Completing the square for HeH₇⁸⁺ as a centred hexagonal pyramid

Nucleus 1 (charge 1) is at (0,0,0); nuclei 2–7 (charge 1) are at height z = 0, 1.5 from the z axis, at azimuths 0°, 60°, …, 300°; nucleus 8 (charge 2) is at (0,0,0.9). They are held fixed. An electron in ℝ³, at distances r₁, …, r₈ from them, has H = −½Δ − 1/r₁ − … − 1/r₇ − 2/r₈ in atomic units. We bound its ground energy E from below by an inequality that holds point by point.

Bounds are rounded outwards (lower ones down, upper ones up). Gaps, and the percentages of them closed, come from the printed numbers.

For any real vector field F, ‖∇ψ + Fψ‖² ≥ 0 shows that E is at least the infimum of W = V + ½div F − ½|F|², V being H's potential. With unit vectors uᵢ pointing away from the nuclei, div uᵢ = 2/rᵢ. So F = u₁ + u₂ + u₃ + u₄ + u₅ + u₆ + u₇ + 2u₈ cancels V exactly, but reaches |F| = 9 far away and proves only E ≥ −40.5.

The point group C₆v makes the sites within {2–7} equivalent. The distances are
site | to 1 | to 2 | to 3 | to 4 | to 5 | to 6 | to 7 | to 8
1 | 0 | 1.5 | 1.5 | 1.5 | 1.5 | 1.5 | 1.5 | 0.9
2 | 1.5 | 0 | 1.5 | 2.60 | 3 | 2.60 | 1.5 | 1.75
8 | 0.9 | 1.75 | 1.75 | 1.75 | 1.75 | 1.75 | 1.75 | 0

Keep those cusps but let F = Σ fᵢuᵢ weaken with tᵢ = rᵢ/(rᵢ + 1.5). Then V + ½div F = Σ [(fᵢ − Zᵢ)/rᵢ + ½uᵢ·∇fᵢ], Zᵢ being the charges. Tuning the coefficients, and then searching among round ones nearby, gives
f₁ = 1 − t₁ + 0.9t₁² + 1.8t₁(t₂+t₃+t₄+t₅+t₆+t₇) + 6.3t₁t₈,
f₂ = 1 − 3t₂ − 4.8t₂² + 1.4t₂t₁ + 1.2t₂(t₃+t₇) + 0.6t₂(t₄+t₆) − 0.6t₂t₅,
f₈ = 2 − 0.9t₈ − 5.6t₈² + 4.6t₈t₁,
and the others by symmetry. Far away every t is 1, so Σ fᵢ = 18 + 6×(−2.4) + 0.1 = 3.7 and W = −6.845. At some nearer points, in floating point, with W from the two rounded columns before it:
point | all tᵢ | all fᵢ | V + ½div F | ½F² | W
centroid | 0.07 0.50 0.50 0.50 0.50 0.50 0.50 0.34 | 1.46 −0.90 −0.90 −0.90 −0.90 −0.90 −0.90 1.14 | −6.495 | 0.003 | −6.498
midway 1–8 | 0.23 0.51 0.51 0.51 0.51 0.51 0.51 0.23 | 2.43 −0.84 −0.84 −0.84 −0.84 −0.84 −0.84 1.74 | −6.429 | 0.286 | −6.715
midway 1–2 | 0.33 0.33 0.46 0.57 0.60 0.57 0.46 0.44 | 3.49 0.10 −0.57 −1.12 −1.21 −1.12 −0.57 1.20 | −5.455 | 1.200 | −6.655
midway 2–3 | 0.46 0.33 0.33 0.57 0.64 0.64 0.57 0.51 | 4.81 0.16 0.16 −1.09 −1.34 −1.34 −1.09 1.16 | −4.744 | 1.771 | −6.515
midway 2–8 | 0.37 0.37 0.48 0.58 0.60 0.58 0.48 0.37 | 3.65 −0.02 −0.60 −1.11 −1.21 −1.11 −0.60 1.53 | −5.334 | 1.346 | −6.680
At a nucleus W stays finite, but can depend on the direction of approach: −6.68 ± 0.30 at 1, −5.68 ± 1.05 at 2 and −6.45 ± 0.20 at 8. The lowest value that a search finds is −6.992, at the distances 0.87, 1.7, 1.4, 1.4, 1.7, 2.0, 2.0, 0.40 from the nuclei. Points prove nothing between them, so interval arithmetic covers space, up to symmetry, with about 100000 boxes, and proves W ≥ −7 in all of them and beyond. Hence E ≥ −7.

W is concave in the coefficients, so tuning them is a convex problem. The proved floors below come from unrounded coefficients, tuned with a penalty on their size and a margin far away to spare boxes; the last column is the optimum without those, on sample points and uncertified. If ten million boxes give no proof, the penalty is raised, and the table counts only the last try. Gaps are measured from the top of −6.8039 ≤ E ≤ −6.7948, which 17 Sturmian shells give in 4.7 s.
terms in fᵢ | coefficients | E ≥ | gap/(−E) | boxes | time | optimum
tᵢ | 3 | −9.24 | 36% | 2000 | 0.5 s | −9.15
up to tᵢ² | 6 | −8.36 | 23% | 20000 | 0.9 s | −8.32
up to tᵢ⁴ | 12 | −7.35 | 8.2% | 200000 | 1.4 s | −7.31
up to tᵢ², tᵢtⱼ | 15 | −6.888 | 1.4% | 1000000 | 13 s | −6.879
up to tᵢ³, tᵢtⱼ | 18 | −6.874 | 1.2% | 7000000 | 91 s | −6.870
up to tᵢ⁴, tᵢtⱼ, tᵢ²tⱼ, tᵢtⱼ² | 39 | −6.84 | 0.67% | 900000 | 13 s | −6.809

From the optimum −8.32, two more powers of tᵢ close 66% of the gap, and the products tᵢtⱼ instead close 94%. Leaving out one product and its symmetric partners lowers the optimum −6.879 to −7.053 for t₁t₈ (0.9 apart), −6.913 for t₁t₂ (1.5 apart) and −6.911 for t₂t₈ (1.75 apart), but widens the fourth row's optimal gap by under a fifth for t₂t₃ (1.5 apart), t₂t₄ (2.60 apart) or t₂t₅ (3 apart).